OHe⁹⁺ at a bond length of 0.6: a moment bootstrap for the energy, and which identities to add

An electron moves around two fixed nuclei on the z axis: A, of charge 8, at z = −0.3, and B, of charge 2, at z = 0.3. Its distances are a from A and b from B. E is the ground-state energy. In atomic units, without the constant Coulomb energy between A and B,
  H = −∇²/2 + V, with V = −8/a − 2/b.
A large variational calculation gives E ≈ −35.3530 (computed), and the continuum starts at 0. The task is to prove a lower bound without a basis set.

The configurations are |a − b| ≤ 0.6 ≤ a + b. Let c = (a² + b² − 0.36)/(2ab), the cosine of the angle between the directions to A and B. The lowest state is unique and has no nodes, so it is a function of a and b. With Δ = ∇²,
  |∇a|² = 1, |∇b|² = 1, ∇a·∇b = c, Δa = 2/a, Δb = 2/b.

Let ψ be the lowest state, ⟨X⟩ the mean of X with weight |ψ|², and g = ∇ ln ψ. For any function f, ⟨f(H − E)⟩ = 0, which after integrating by parts reads
  ⟨f|g|²/2 + f(V − E) − Δf/4⟩ = 0.
For any vector field Y, integrating by parts gives
  ⟨Y·g + div Y/2⟩ = 0,
where div(h∇v) = ∇h·∇v + hΔv. Here Y and ∇f must stay bounded near the charges, have no jumps, and grow at most like a power, so that no boundary term is left. The bootstrap keeps a few of these identities, forgets that they come from a wave function, and allows any probability distribution of the configuration and of g that satisfies them. The bound is the lowest energy of any allowed distribution. An identity that this distribution already satisfies can't improve it alone. One that it violates may not either, if other distributions tie with it. To prove a bound, add the identities with multipliers, so that f and Y become sums. Completing the square in g gives
  ⟨f(V − E) − Δf/4 + div Y/2 − |Y|²/(2f)⟩ ≤ 0, provided that f ≥ 0.
So if the function in these brackets is nowhere negative with E₀ in place of E, then (E − E₀)⟨f⟩ ≥ 0, and E ≥ E₀. “Proved” means that this was verified rigorously for all configurations by Bernstein subdivision. Proved bounds are rounded down, and the gaps and their percentages come from the bounds and E as printed. Limits are for ε → 0⁺, and a vanishing probability can still add to a mean that is large there. The distributions are rounded, so they meet even the kept identities only to within about 3% of their terms.

Each round scans a list of 19 simple identities for single additions, taking each f with its matching Y. It also looks for groups, by adding all the identities up to some degree and, if they gain, dropping the least useful in turn. It sets aside additions that gain too little, are numerically doubtful, or would bring more than 6 new identities or 17 in all. Of the rest it keeps the one with the largest estimate of ln(old gap/new gap)/(n + 1), even if another has a better bound. Here n is the number of identities added, and the gap is to the computed E. Any other additions shown are picked afterwards, and only if their bounds are worse and don't nearly tie. The tests on the distributions also come afterwards, and play no part in the choice.

Start with (1), (2) and (3):
  (1) f = 1: ⟨|g|²⟩/2 − 8⟨1/a⟩ − 2⟨1/b⟩ − E = 0.
  (2) Y = ∇a: ⟨∇a·g⟩ + ⟨1/a⟩ = 0.
  (3) Y = ∇b: ⟨∇b·g⟩ + ⟨1/b⟩ = 0.
With f = 1 and Y = 8∇a + 2∇b, E ≥ −50 is proved, which leaves a gap of 15 to the computed E.
The allowed distribution with the lowest energy is about this one (computed), which no wave function has:
  probability 1 at a = 0.2, b = 0.8 (on the axis, on the side of A), with g = −8∇a − 2∇b
  probability 8.8ε at a = 0.6 + ε, b = ε (at B), with g = −8∇a − 2∇b
  probability 5ε at a = ε, b = 0.6 + ε (at A), with g = −8∇a − 2∇b

Round 1. Some of the candidate identities, tested on this distribution with E = −50:
  (4) f = a³: ⟨a³|g|²⟩/2 − 3⟨a⟩ − 2⟨a³/b⟩ − 8⟨a²⟩ − E⟨a³⟩ = 0.
    Here the left side is 0.40 − 0.60 − 3.82 − 0.32 + 0.40 ≈ −3.94.
  (5) Y = a³∇a: ⟨a³∇a·g⟩ + 5⟨a²⟩/2 = 0.
    Here the left side is −0.080 + 0.100 ≈ 0.020.
  (6) f = b²: ⟨b²|g|²⟩/2 − 3/2 − 8⟨b²/a⟩ − 2⟨b⟩ − E⟨b²⟩ = 0.
    Here the left side is 32.0 − 1.5 − 40.0 − 1.6 + 32.0 ≈ 20.9.
  (7) Y = b²∇a: ⟨b²∇a·g⟩ + ⟨b²/a⟩ + ⟨bc⟩ = 0.
    Here the left side is −6.40 + 5.00 + 0.80 ≈ −0.60.
  (8) Y = b²∇b: ⟨b²∇b·g⟩ + 2⟨b⟩ = 0.
    Here the left side is −6.40 + 1.60 ≈ −4.80.
  (9) f = b: ⟨b|g|²⟩/2 − ⟨1/b⟩/2 − 2 − 8⟨b/a⟩ − E⟨b⟩ = 0.
    Here the left side is 40.0 − 5.0 − 2.0 − 56.0 + 40.0 ≈ 17.0.
  (10) Y = b∇a: ⟨b∇a·g⟩ + ⟨b/a⟩ + ⟨c⟩/2 = 0.
    Here the left side is −8.00 + 7.00 + 0.50 ≈ −0.50.
  (11) Y = b∇b: ⟨b∇b·g⟩ + 3/2 = 0.
    Here the left side is −8.00 + 1.50 ≈ −6.50.
  (12) Y = a³∇b: ⟨a³∇b·g⟩ + ⟨a³/b⟩ + 3⟨a²c⟩/2 = 0.
    Here the left side is −0.08 + 1.91 + 0.06 ≈ 1.89.
  (13) f = a: ⟨a|g|²⟩/2 − ⟨1/a⟩/2 − 8 − 2⟨a/b⟩ − E⟨a⟩ = 0.
    Here the left side is 10.0 − 5.0 − 8.0 − 11.1 + 10.0 ≈ −4.1.
  (14) Y = a∇a: ⟨a∇a·g⟩ + 3/2 = 0.
    Here the left side is −2.00 + 1.50 ≈ −0.50.
  (15) Y = a∇b: ⟨a∇b·g⟩ + ⟨a/b⟩ + ⟨c⟩/2 = 0.
    Here the left side is −2.00 + 5.53 + 0.50 ≈ 4.03.
Adding identities to those kept so far would give (computed):
  (6), (7) and (8): E ≥ −38.5
  (9), (10) and (11): E ≥ −36.3
  (4), (5) and (12): E ≥ −35.9
  (13), (14) and (15): E ≥ −37.4
Keep (4), (5) and (12). Leaving one of them out would give, for example (computed):
  (4) and (5) alone: no gain (meaning under about 1% of what is left to gain)
With f = 1 + 0.42a³ and Y = (8.015 − 7a³)∇a + (0.14 + 10a³)∇b, E ≥ −35.93 is proved, which leaves a gap of 0.58.

Round 2. Some of the candidate identities:
  (16) f = a²: ⟨a²|g|²⟩/2 − 3/2 − 2⟨a²/b⟩ − 8⟨a⟩ − E⟨a²⟩ = 0.
  (17) Y = a²∇a: ⟨a²∇a·g⟩ + 2⟨a⟩ = 0.
  (18) Y = a²∇b: ⟨a²∇b·g⟩ + ⟨a²/b⟩ + ⟨ac⟩ = 0.
Adding identities to those kept so far would give (computed):
  (10): E ≥ −35.83
  (14): E ≥ −35.88
  (9) and (15): E ≥ −35.50
  (16), (17) and (18): E ≥ −35.77
Keep (9) and (15). Leaving one of them out would give, for example (computed):
  (15) alone: E ≥ −35.77
  (9) alone: E ≥ −35.84
With f = 1 + 0.14b + 0.32a³ and Y = (8.6741 − 4.6a³)∇a + (−0.009 + 1.7a + 6a³)∇b, E ≥ −35.507 is proved, which leaves a gap of 0.15.
The allowed distribution with the lowest energy is about this one (computed), which no wave function has:
  probability 0.501 at a = 0.29, b = 0.76 (on the side of A), with g = −7.68∇a − 0.57∇b
  probability 0.32 at a = 0.18, b = 0.42 (between A and B, on the side of A), with g = −8.15∇a − 0.31∇b
  probability 0.17 at a = 0.038, b = 0.638 (on the axis, on the side of A), with g = −7.96∇a − 0.051∇b
  probability 0.009 at a = 0.704, b = 0.104 (on the axis, on the side of B), with g = −6.28∇a − 2.91∇b

Round 3. Some of the candidate identities, tested on this distribution with E = −35.507:
  (7) as above.
    Here the left side is −3.33 + 3.13 + 0.24 ≈ 0.04.
  (16) as above.
    Here the left side is 1.89 − 1.50 − 0.25 − 1.73 + 2.03 ≈ 0.44.
  (17) as above.
    Here the left side is −0.464 + 0.431 ≈ −0.033.
  (18) as above.
    Here the left side is −0.207 + 0.123 + 0.055 ≈ −0.029.
  (11) as above.
    Here the left side is −2.04 + 1.50 ≈ −0.54.
  (14) as above.
    Here the left side is −1.73 + 1.50 ≈ −0.23.
Adding identities to those kept so far would give (computed):
  (7): E ≥ −35.499
  (16), (17) and (18): E ≥ −35.460
  (11): E ≥ −35.484
  (14): E ≥ −35.485
  (11) and (14): E ≥ −35.458
Keep (11) and (14). With f = 1 + 0.104b + 0.1a³ and Y = (8.504 − 0.12a − 5.7a³)∇a + (0.043 + 1.5a − 0.08b + 5.43a³)∇b, E ≥ −35.462 is proved, which leaves a gap of 0.11.
The allowed distribution with the lowest energy is about this one (computed), which no wave function has:
  probability 0.5879 at a = 0.206, b = 0.608 (on the side of A), with g = −7.92∇a − 0.33∇b
  probability 0.17 at a = 0.115, b = 0.485 (between A and B, on the side of A), with g = −8.07∇a − 0.18∇b
  probability 0.15 at a = 0.043, b = 0.643 (on the axis, on the side of A), with g = −7.97∇a − 0.053∇b
  probability 0.084 at a = 0.4, b = 1 (on the axis, on the side of A), with g = −7.29∇a − 0.82∇b
  probability 0.008 at a = 0.67, b = 0.07 (on the axis, on the side of B), with g = −6.47∇a − 2.58∇b
  probability 0.0001 at a = 2.4, b = 2.3 (on the side of B), with g = 26.9∇a − 30∇b

Round 4. Some of the candidate identities, tested on this distribution with E = −35.462:
  (16) as above.
    Here the left side is 1.48 − 1.50 − 0.22 − 1.49 + 1.60 ≈ −0.13.
  (18) as above.
    Here the left side is −0.178 + 0.111 + 0.051 ≈ −0.016.
  (19) Y = ab∇b: ⟨ab∇b·g⟩ + 3⟨a⟩/2 + ⟨bc⟩/2 = 0.
    Here the left side is −0.382 + 0.279 + 0.087 ≈ −0.016.
  (17) as above.
    Here the left side is −0.362 + 0.373 ≈ 0.011.
  (6) as above.
    Here the left side is 13.0 − 1.5 − 24.4 − 1.2 + 14.3 ≈ 0.2.
  (7) as above.
    Here the left side is −3.23 + 3.06 + 0.17 ≈ 0.00.
  (8) as above.
    Here the left side is −1.30 + 1.24 ≈ −0.06.
Adding identities to those kept so far would give (computed):
  (19): no gain
  (6), (7) and (8): E ≥ −35.454
  (16), (17) and (18): E ≥ −35.426
  (18): E ≥ −35.456
Keep (16), (17) and (18). Leaving one of them out would give, for example (computed):
  (16) and (18) alone: E ≥ −35.436
  (16) and (17) alone: E ≥ −35.438
With f = 1 + 0.09b − 0.95a² + 0.713a³ and Y = (8.446 − 1.2a − 6a² + 0.2a³)∇a + (0.034 + 1.5a − 0.06b − a² + 5.1a³)∇b, E ≥ −35.429 is proved, which leaves a gap of 0.076.
The allowed distribution with the lowest energy is left out, because once rounded it would make an addition that gains look useless.

Round 5. Adding identities to those kept so far would give (computed):
  (7): E ≥ −35.425
  (13): E ≥ −35.420
  (6), (7) and (10): E ≥ −35.397
Keep (6), (7) and (10). Leaving one of them out would give, for example (computed):
  (7) and (10) alone: E ≥ −35.413
  (6) and (10) alone: E ≥ −35.413
With f = 1 + 1.742b − 1.12a² − 1.14b² + 0.933a³ and Y = (7.6905 − 1.4a + 15b − 7a² − 10b² + 2.8a³)∇a + (1.07 + 1.22a − 1.357b − 0.9a² + 4.63a³)∇b, E ≥ −35.398 is proved, which leaves a gap of 0.045.
One more round was tried, but did not end in a better proved bound.

With 16 identities, the gap is 0.31% of the first one, and 0.13% of the binding energy.